Six quantum particles joined as a network of 10 bonds: bounds from springs

Six distinguishable particles of mass 1, except that number 6 has mass 10, move in the three-dimensional continuum at zero total momentum. They are bonded along 12, 15, 16, 23, 26, 34, 36, 45, 46, 56, and H = Σpᵢ²/2mᵢ + Σ_bonds v(r), with ħ = 1. Bound the ground-state energy E for v = ln r and v = r.

Bounds are rounded outwards (lower ones down, upper ones up), and the constants in their formulas in the safe direction. Percentages come from the printed numbers.

If the kinetic energy is at least Σap², with each p conjugate to its bond, then E is at least the sum of the lowest levels e(a) of ap² + v. The naive split divides each particle's 1/2m equally among its bonds. Any springs kr²/2 on the bonds give a split that wastes nothing: if their ground state has ⟨r²⟩ = (3/2)D on a bond, then a = kD²/2 and p = Σₗ⟨rₗ·r⟩pₗ/⟨r²⟩ (optimized Hall–Post). In the tables D, a and e are rounded down in turn, and sums count each bond of a row. For k = 1 the normal modes' z = ω² solve (2z − 3)(z² − 7z + 11)² = 0, and are 1.50, 2.38, 2.38, 4.62, 4.62, so Σω = ΣD ≈ 8.609.
bonds | naive a | D | a
12, 15, 23, 34, 45 | 1/6 + 1/6 = 1/3 | 1.03161 | 0.53210
16, 26, 36, 46, 56 | 1/6 + 1/100 = 53/300 | 0.69025 | 0.23822

For v = ln r, scaling gives e(a) ≥ 1.04433 + (ln a)/2. The best springs obey k ∝ 1/D, solved by iteration (0.05 s) and rounded.
bond | naive e | e at k = 1 | tuned k | D | a | e
12 (×5) | 0.4950 | 0.7288 | 0.63 | 1.20333 | 0.45612 | 0.6518
16 (×5) | 0.1775 | 0.3270 | 1 | 0.75829 | 0.28750 | 0.4210
Summing over bonds gives E ≥ 3.3625 (naive), 5.2790 (k = 1) and 5.3640 (tuned k). Parabolas α + 0.773 kr²/2 that touch v lie above it, so envelope theory gives Σα + (3/2)Σω ≤ −2.5575 + 11.3730 × √0.773, and E ≤ 7.4417. A Gaussian with variances sD has ⟨H⟩ ≤ 2.8433/s + 5 ln s + 3.4193, so E ≤ 5.5970 at s = 0.569. Write it as exp(−ρ²/4s). Any function of this hyperradius ρ sees at most −0.75822∇² + 10 ln ρ − 9.7802 in 15 dimensions, the operator that reproduces those terms, so E ≤ 5.5421. A sum of 50 Gaussians reaches 5.4589 (13 s).
Thus 5.3640 ≤ E ≤ 5.4589. Relative to ⟨T⟩ = 5, the three splits fall short by 42%, 3.6% and 1.9%, and the envelope misses by 40%. Tuning the springs closes 47% of the gap left at k = 1.

For v = r, scaling gives e(a) ≥ 2.3381 a^(1/3). The best springs obey k ∝ 1/√D, solved by iteration (0.05 s) and rounded.
bond | naive e | e at k = 1 | tuned k | D | a | e
12 (×5) | 1.621 | 1.89464 | 0.81 | 1.10967 | 0.49870 | 1.85414
16 (×5) | 1.311 | 1.44940 | 1 | 0.72146 | 0.26025 | 1.49277
Summing over bonds gives E ≥ 14.660 (naive), 16.72020 (k = 1) and 16.73455 (tuned k). Parabolas α + 0.946 kr²/2 that touch v lie above it, so envelope theory gives Σα + (3/2)Σω ≤ 5.906 + 12.153 × √0.946, and E ≤ 17.727. A Gaussian with variances sD has ⟨H⟩ ≤ 3.03808/s + 15.1822 √s, so E ≤ 16.783 at s = 0.543. Functions of its hyperradius see at most −0.810155∇² + 3.98586 ρ in 15 dimensions, so E ≤ 16.771. A sum of 50 Gaussians reaches 16.754 (15 s).
Thus 16.73455 ≤ E ≤ 16.754. Relative to the best upper bound, the three splits fall short by 12%, 0.20% and 0.12%, and the envelope misses by 5.8%. Tuning the springs closes 42% of the gap left at k = 1.